²⁹Si in the d5/2–s1/2–d3/2 shell model with a surface delta force, spin 5/2

²⁹Si is modelled as six protons and seven neutrons outside an inert ¹⁶O core, in the finite basis of the orbits 0d5/2, 1s1/2 and 0d3/2 at ε = 0, 0.9 and 5.1 MeV. They interact only through the surface delta force −4πA δ(Ω₁₂), with all radial integrals set to 1 and A = 0.7 MeV. Bound E, the lowest of the 12,878 levels with spin I = 5/2.

Bounds are rounded outwards (lower ones down, upper ones up). Gaps come from the printed numbers, and each set of other percentages is rounded to sum to 100%, counting any unlisted rest.

Diagonal elements of the interaction V, in MeV:
d5/2–d5/2, J = 0…5: −2.10, −1.14, −0.48, −0.64, −0.20, −1.00
d5/2–s1/2, J = 2, 3: −0.56, −1.40 (T = 0) and −0.84, 0 (T = 1)
d5/2–d3/2, J = 1…4: −2.52, −1.00, −0.52, −1.00 (T = 0) and 0, −0.24, 0, −0.80 (T = 1)
s1/2–s1/2, J = 0, 1: −0.70, −0.70
s1/2–d3/2, J = 1, 2: −1.40, −0.84 (T = 0) and 0, −0.56 (T = 1)
d3/2–d3/2, J = 0…3: −1.40, −0.84, −0.28, −0.84
Between J = 0 pairs in d5/2, s1/2, d3/2, V ≈ [−2.10, −1.21, −1.71; −1.21, −0.70, −0.99; −1.71, −0.99, −1.40].

Average over all determinants of protons (d5/2)⁶, neutrons (d5/2)⁶ (s1/2)¹. Pair counts times means of the unrounded V, isospin 0 then 1, are 21·(−0.900) + 45·(−0.420) for d5/2–d5/2 and 3·(−1.050) + 9·(−0.350) for d5/2–s1/2. With Σε = 0.9, this centroid, taken without regard to spin, is −43.20.

H is the sum over 78 pairs of V + (ε₁ + ε₂)/12, whose lowest eigenvalues, with their (J, T), are at least −3.926 (0, 1), −3.905 (1, 0), −2.294 (3, 0) and −2.147 (2, 1). So E ≥ 78·(−3.926) ≥ −306.23. By Sasaki's bound one pair state holds at most (13 − 1)/2 = 6 pairs, so filling the multiplets gives E ≥ 18·(−3.926) + 18·(−3.905) + 42·(−2.294) ≥ −237.31.

Minimizing ⟨H⟩ over two-body density matrices that obey necessary conditions gives a lower bound. Coupled to good angular momentum, the matrix has 63 entries, with ⟨I²⟩ = 35/4 (which fixes the spin only on average) and ⟨T²⟩ ≥ 3/4. D, Q and G require ⟨O†O⟩ ≥ 0 for O = aa, a†a† and a†a, and T1 and T2 require ⟨O†O + OO†⟩ ≥ 0 for a†a†a† and a†a†a, in blocks labelled by the rank and isospin of O. Where a row's optimum clearly violates a block not yet imposed, one is named.
conditions | blocks, largest size | E ≥ | gap | violated eigenvalue | time
D | 10, 5 | −202.48 | 3005% | G(1, 0): −9.3 | 30 ms
DQ | 20, 5 | −144.99 | 1884% | G(1, 0): −4.4 | 50 ms
DG | 22, 8 | −54.74 | 125% | Q(3, 0): −0.15 | 70 ms
DQG | 32, 8 | −54.33 | 117% | T2(3/2, 1/2): −0.14 | 80 ms
+T1 | 45, 22 | −53.83 | 107% | T2(3/2, 1/2): −0.11 | 0.1 s
+T2 | 60, 66 | −51.84 | 68% | – | 1 s
From above, diagonalization (64,299 states, 8 s) gives −48.33. So −51.84 ≤ E ≤ −48.33 MeV, with the lower bound from the +T2 row, whose own certificate isn't printed. Gaps to that upper bound are shares of 5.13 MeV, the trial state's gain below the centroid.

In the trial state, the DQG certificate's squares make up its gap of 6.00 MeV (G 94%, Q 4%, D 2%). Of its 12 G blocks, these matter most. Listed, from unrounded values, are the lowest eigenvalue at the DQ optimum, the MeV lost if the block is dropped, its squares' value in the trial state, and the main transitions in its leading square.
block | eigenvalue | loss | value | transitions
(1, 0) | −4.44 | 8.2 | 0.37 | 47% d3/2→d5/2, 31% d3/2→d3/2, 10% s1/2→s1/2
(1, 1) | −2.08 | 5.3 | 1.12 | 53% d3/2→d5/2, 23% d5/2→d5/2, 9% s1/2→s1/2
(2, 1) | −1.08 | 5.2 | 0.91 | 27% d3/2→s1/2, 27% d3/2→d5/2, 26% s1/2→d5/2
(3, 0) | −3.95 | 2.3 | 1.04 | 29% s1/2→d5/2, 25% d5/2→s1/2, 18% d3/2→d5/2
(2, 0) | −4.19 | 1.9 | 0.74 | 46% d3/2→d5/2, 24% d3/2→s1/2, 11% s1/2→d3/2
(3, 1) | −1.01 | 0.90 | 1.18 | 29% d5/2→d5/2, 24% s1/2→d5/2, 19% d3/2→d5/2
(4, 0) | −1.97 | 0.33 | 0.25 | 82% d3/2→d5/2, 18% d5/2→d3/2

The orbits' occupations (uncertified), and the number of pairs in the fullest J = 0 isotriplet:
optimum | d5/2 | s1/2 | d3/2 | pairs
DQ | 6.70 | 2.03 | 4.27 | 35.69
DQG | 8.61 | 2.66 | 1.73 | 3.57
+T1 | 8.69 | 2.60 | 1.70 | 3.54
+T2 | 9.13 | 2.70 | 1.17 | 2.90
diagonalization | 9.40 | 2.80 | 0.80 | 2.59

With ⟨H⟩ ≤ −48.33 added, the last rung proves that the lowest state has, on average, 7.18 to 11.15 nucleons in d5/2, 0.82 to 3.90 in s1/2 and 0.09 to 3.03 in d3/2. So d5/2 holds at least 0.85 fewer than the 12 of simple filling.